At which order in the interaction does each density-matrix bound fail? 1,3,4-oxadiazole (C₂H₂N₂O), (6e, 5o)

The model geometry is planar C2v, with these bond lengths in Å: C1–N1, C2–N2 1.29; each C–O 1.34; N1–N2 1.35; C1–H1, C2–H2 1.07. Angles: C2–O–C1 102°, H1–C1–O 120°. H is the Coulomb Hamiltonian of 6 electrons in the 5 active orbitals of a ¹A₁ CASSCF/cc-pVDZ solution, with 15 inner orbitals (9 a₁, 6 b₂) kept full. The orbitals listed are the canonical Hartree–Fock orbitals of this H. This finite model is defined by its integrals in double precision, and its lower bounds say nothing about the continuum.

Orbitals (C2v labels; main atomic weights):
1 (b₁): π(C–O); O 2p 53%, C 2p 30%
2 (b₁): π(N1–N2); N 2p 63%, O 2p 32%
3 (a₂): π(C–N); C 2p 63%, N 2p 36%
4 (b₁): π*(C–N, C–O); C 2p 65%, N 2p 21%
5 (a₂): π*(C–N, N–N); N 2p 63%, C 2p 37%

The determinant Φ with occupations |22200⟩ lies at −260.6318 hartree. E is H's lowest singlet eigenvalue, in millihartree (mEh) from there, and −E will be called the correlation energy. Now let F be Φ's Fock operator and H(λ) = F + λ(H − F), with integrals again in double precision. E(λ) is its lowest singlet eigenvalue minus ⟨Φ|H(λ)|Φ⟩. How do the lower bounds on E(λ)/λ² depend on λ?

Energy bounds are rounded outwards (lower ones down, upper ones up). The gaps and percentages that follow come from the printed numbers, and are rounded up where marked ≤.

⟨H⟩ is linear in the one- and two-electron density matrices (the moments), so its minimum under conditions that every state obeys is a lower bound, here certified in interval arithmetic. The minimizing moments are called the optimum. With annihilators a, occupations n = a†a and their total N, ⟨B†B⟩ ≥ 0 for any linear combination B of monomials aa (D), a†a† (Q) or a†a (G). For aaa (T1) or a†aa (T2), the three-electron terms cancel in ⟨B†B + BB†⟩ ≥ 0. The moments are spin-invariant, and obey the sum rules ⟨X(N − 6)⟩ = ⟨XS_z⟩ = 0 for X = 1 or a†a.

The orbital energies are −700, −497, −390, 202, 274 mEh. As λ → 0, E/λ² tends to the MP2 energy. In it, moving electrons i,j → a,b gives −c(x² + y² − xy)/Δ, with the repulsion integrals x = (i,a|j,b) and y = (i,b|j,a), the rise Δ in orbital energies, and c = 1, 2 or 4 orderings of the indices. The largest terms are:
2,3 → 4,5: (2,4|3,5) = 67 and (2,5|3,4) = 23, so −4×(67² + 23² − 67×23)/1363 = −10.2
3,3 → 5,5: (3,5|3,5) = 93, so −93²/1328 = −6.5
3,3 → 4,4: (3,4|3,4) = 78, so −78²/1184 = −5.1
2,2 → 4,4: (2,4|2,4) = 76, so −76²/1398 = −4.1
1,3 → 4,5: (1,4|3,5) = 37 and (1,5|3,4) = 42, so −4×(37² + 42² − 37×42)/1566 = −4.0
2,2 → 5,5: (2,5|2,5) = 73, so −73²/1542 = −3.5
1,1 → 4,4: (1,4|1,4) = 57, so −57²/1804 = −1.8
From unrounded integrals, all terms add up to −36.95 (uncertified).

Bounds on E/λ², from above by the numerically exact full-CI state Ψ, with each gap as a share of that correlation energy. Pauli caps each spin orbital at one electron, and – was not solved. At λ = 2, the lowest state is no longer one that resembles Φ.
λ | weight of Φ | upper | D+Pauli | DQ | DG | DQG | DQG+T1 | DQG+T1+T2
1/32 | 0.99997 | −37.4045 | −28981 (77380%) | −86.2 (130%) | −43.59 (17%) | −39.244 (4.9%) | −37.4268 (0.060%) | –
1/16 | 0.99989 | −37.8690 | −14707 (38737%) | −86.9 (129%) | −44.18 (17%) | −39.730 (4.9%) | −37.8899 (0.055%) | –
1/8 | 0.9995 | −38.8375 | −7577 (19409%) | −88.4 (128%) | −45.40 (17%) | −40.746 (4.9%) | −38.8592 (0.056%) | −38.8376 (≤ 0.00026%)
1/4 | 0.9980 | −40.9488 | −4020 (9717%) | −91.5 (123%) | −48.09 (17%) | −42.98 (5.0%) | −40.9877 (0.095%) | −40.9489 (≤ 0.00025%)
1/2 | 0.9897 | −46.0314 | −2251 (4790%) | −98.8 (115%) | −54.66 (19%) | −48.44 (5.2%) | −46.1542 (0.27%) | −46.0317 (0.00065%)
1 | 0.926 | −61.7047 | −1362 (2107%) | −118.2 (92%) | −76.39 (24%) | −65.36 (5.9%) | −62.160 (0.74%) | −61.7124 (0.012%)
2 | 0.005 | −146.1863 | −844 (477%) | −322.6 (121%) | −178.2 (22%) | −147.034 (0.58%) | −146.2762 (0.061%) | −146.1919 (0.0038%)
−1/2 | 0.9953 | −31.0805 | −2380 (7558%) | −76.3 (145%) | −35.80 (15%) | −32.746 (5.4%) | −31.1629 (0.27%) | −31.0809 (0.0013%)
−1 | 0.986 | −26.9779 | −1336 (4852%) | −70.0 (159%) | −31.02 (15%) | −28.617 (6.1%) | −27.186 (0.77%) | −26.9815 (0.013%)
seconds at λ = 1 | – | – | 0.03 | 0.04 | 0.05 | 0.08 | 0.1 | 0.4

If a gap in E goes as λᵖ, then doubling λ multiplies the gap in E/λ² by 2ᵖ⁻².
conditions | λ | p
D+Pauli | 1/32 to 1/16 | 2 + log₂(14669.131/28943.5955) = 1.0
DQ | 1/32 to 1/16 | 2 + log₂(49.031/48.7955) = 2.0
DG | 1/32 to 1/16 | 2 + log₂(6.311/6.1855) = 2.0
DQG | 1/32 to 1/16 | 2 + log₂(1.861/1.8395) = 2.0
DQG+T1 | 1/32 to 1/16 | 2 + log₂(0.0209/0.0223) = 1.9
To judge by these couplings: D+Pauli fails already at first order; DQ, DG, DQG and DQG+T1 get the second-order (MP2) term wrong; DQG+T1+T2 is too tight to measure.

An eigenvalue is the least value of a condition's mean square over B with coefficients of norm 1. These are uncertified, like the moments below (– if above −10⁻⁵).
λ | 1/8 | 1/4 | 1/2 | 1 | 2 | −1/2 | −1
G at the DQ optimum | −0.0030 | −0.013 | −0.059 | −0.28 | −1.0 | −0.033 | −0.096
T1 at the DQG optimum | −0.00004 | −0.00017 | −0.00087 | −0.0065 | −0.066 | −0.00041 | −0.0014
T2 at the DQG optimum | −0.00006 | −0.00029 | −0.0015 | −0.011 | −0.091 | −0.00069 | −0.0022

At λ = 1/4, the DQ optimum violates G, for example on orbitals 2 [π(N1–N2)] and 3 [π(C–N)]. Take B₁ = a†₃↓a₂↓ and B₂ = a†₂↑a₃↑.
rounded mean of | Ψ | DQ
B₁†B₁ = n₂↓(1−n₃↓) = n₂↓ − n₂↓n₃↓ | 0.0010 | 0.0001
B₂†B₂ = (1−n₂↑)n₃↑ = n₃↑ − n₂↑n₃↑ | 0.0006 | 0.0000
B₁†B₂ = a†₂↓a₃↓a†₂↑a₃↑ = a†₂↑a†₂↓a₃↓a₃↑ | 0.0005 | 0.0022
In the last column B₂ has a mean square of about zero, which by Cauchy–Schwarz leaves no room for such a cross term. For B = B₁ − B₂, ⟨B†B⟩ = 0.0001 + 0.0000 − 2×0.0022 = −0.0043, against 0.0006 in Ψ.

At λ = 1/4, the DQG optimum violates T1, for example on orbitals 1 [π(C–O)], 2 [π(N1–N2)], 3 [π(C–N)], 4 [π*(C–N, C–O)] and 5 [π*(C–N, N–N)]. Take B₁ = a₅↓a₅↑a₃↑, B₂ = a₅↓a₄↑a₁↑ and B₃ = a₅↓a₄↑a₂↑ (braces are anticommutators).
rounded mean of | Ψ | DQG
{B₁†, B₁} = n₃↑n₅↑n₅↓ + (1−n₃↑)(1−n₅↑)(1−n₅↓) = 1 − n₃↑ − n₅↑ − n₅↓ + n₃↑n₅↑ + n₃↑n₅↓ + n₅↑n₅↓ | 0.00060 | 0.00055
{B₂†, B₂} = n₁↑n₄↑n₅↓ + (1−n₁↑)(1−n₄↑)(1−n₅↓) | 0.00034 | 0.00038
{B₃†, B₃} = n₂↑n₄↑n₅↓ + (1−n₂↑)(1−n₄↑)(1−n₅↓) | 0.00016 | 0.00006
{B₁†, B₂} = [n₅↓ + (1−n₅↓)]a†₃↑a†₅↑a₄↑a₁↑ = a†₃↑a†₅↑a₄↑a₁↑ | −0.00021 | −0.00017
{B₁†, B₃} = [n₅↓ + (1−n₅↓)]a†₃↑a†₅↑a₄↑a₂↑ = a†₃↑a†₅↑a₄↑a₂↑ | −0.00021 | −0.00021
{B₂†, B₃} = [n₄↑n₅↓ − (1−n₄↑)(1−n₅↓)]a†₁↑a₂↑ = −(1 − n₄↑ − n₅↓)a†₁↑a₂↑ | −0.00006 | −0.00014
For B = B₁ + B₂ + 2B₃, the last column gives ⟨B†B + BB†⟩ = 0.00055 + 0.00038 + 4×0.00006 − 2×0.00017 − 4×0.00021 − 4×0.00014 = −0.00057, against 0.00008 in Ψ.

At λ = 1/4, the DQG optimum violates T2, for example on orbitals 2 [π(N1–N2)], 3 [π(C–N)], 4 [π*(C–N, C–O)] and 5 [π*(C–N, N–N)]. Take B₁ = a†₂↓a₅↑a₃↑ and B₂ = a†₂↓a₄↑a₂↑.
rounded mean of | Ψ | DQG
{B₁†, B₁} = (1−n₂↓)n₃↑n₅↑ + n₂↓(1−n₃↑)(1−n₅↑) = n₂↓ − n₂↓n₃↑ − n₂↓n₅↑ + n₃↑n₅↑ | 0.00061 | 0.00053
{B₂†, B₂} = n₂↑(1−n₂↓)n₄↑ + (1−n₂↑)n₂↓(1−n₄↑) | 0.00008 | 0.00001
{B₁†, B₂} = [(1−n₂↓) + n₂↓]a†₃↑a†₅↑a₄↑a₂↑ = a†₃↑a†₅↑a₄↑a₂↑ | −0.00021 | −0.00021
In the last column the cross term's size exceeds the Cauchy–Schwarz limit √(0.00053×0.00001) = 0.00007. For B = B₁ + 2B₂, ⟨B†B + BB†⟩ = 0.00053 + 4×0.00001 − 4×0.00021 = −0.00027, against 0.00009 in Ψ.

At λ = 2, the DQ optimum violates G, for example on orbitals 2 [π(N1–N2)], 3 [π(C–N)], 4 [π*(C–N, C–O)] and 5 [π*(C–N, N–N)]. Take B₁ = a†₂↑a₄↑ and B₂ = a†₃↓a₅↓.
rounded mean of | Ψ | DQ
B₁†B₁ = (1−n₂↑)n₄↑ = n₄↑ − n₂↑n₄↑ | 0.203 | 0.001
B₂†B₂ = (1−n₃↓)n₅↓ = n₅↓ − n₃↓n₅↓ | 0.304 | 0.000
B₁†B₂ = a†₄↑a₂↑a†₃↓a₅↓ = −a†₃↓a†₄↑a₅↓a₂↑ | −0.176 | −0.546
In the last column B₂ has a mean square of about zero, which by Cauchy–Schwarz leaves no room for such a cross term. For B = B₁ + B₂, ⟨B†B⟩ = 0.001 + 0.000 − 2×0.546 = −1.091, against 0.155 in Ψ.

At λ = −1, the DG optimum violates Q, for example on orbitals 2 [π(N1–N2)], 4 [π*(C–N, C–O)] and 5 [π*(C–N, N–N)]. Take B₁ = a†₅↑a†₅↓, B₂ = a†₄↑a†₄↓ and B₃ = a†₂↑a†₂↓.
rounded mean of | Ψ | DG
B₁†B₁ = (1−n₅↑)(1−n₅↓) = 1 − n₅↑ − n₅↓ + n₅↑n₅↓ | 0.9907 | 0.9904
B₂†B₂ = (1−n₄↑)(1−n₄↓) = 1 − n₄↑ − n₄↓ + n₄↑n₄↓ | 0.9903 | 0.9903
B₃†B₃ = (1−n₂↑)(1−n₂↓) = 1 − n₂↑ − n₂↓ + n₂↑n₂↓ | 0.0034 | 0.0020
B₁†B₂ = a₅↓a₅↑a†₄↑a†₄↓ = a†₄↑a†₄↓a₅↓a₅↑ | 0.0043 | 0.0043
B₁†B₃ = a₅↓a₅↑a†₂↑a†₂↓ = a†₂↑a†₂↓a₅↓a₅↑ | 0.0349 | 0.0467
B₂†B₃ = a₄↓a₄↑a†₂↑a†₂↓ = a†₂↑a†₂↓a₄↓a₄↑ | 0.0466 | 0.0463
For B = B₁ + B₂ − 15B₃, the last column gives ⟨B†B⟩ = 0.9904 + 0.9903 + 225×0.0020 + 2×0.0043 − 30×0.0467 − 30×0.0463 = −0.3507, against 0.3096 in Ψ.

The DQ gap is 3.8 times the DG gap with repulsion (λ = 1), and 11 times it with attraction (λ = −1).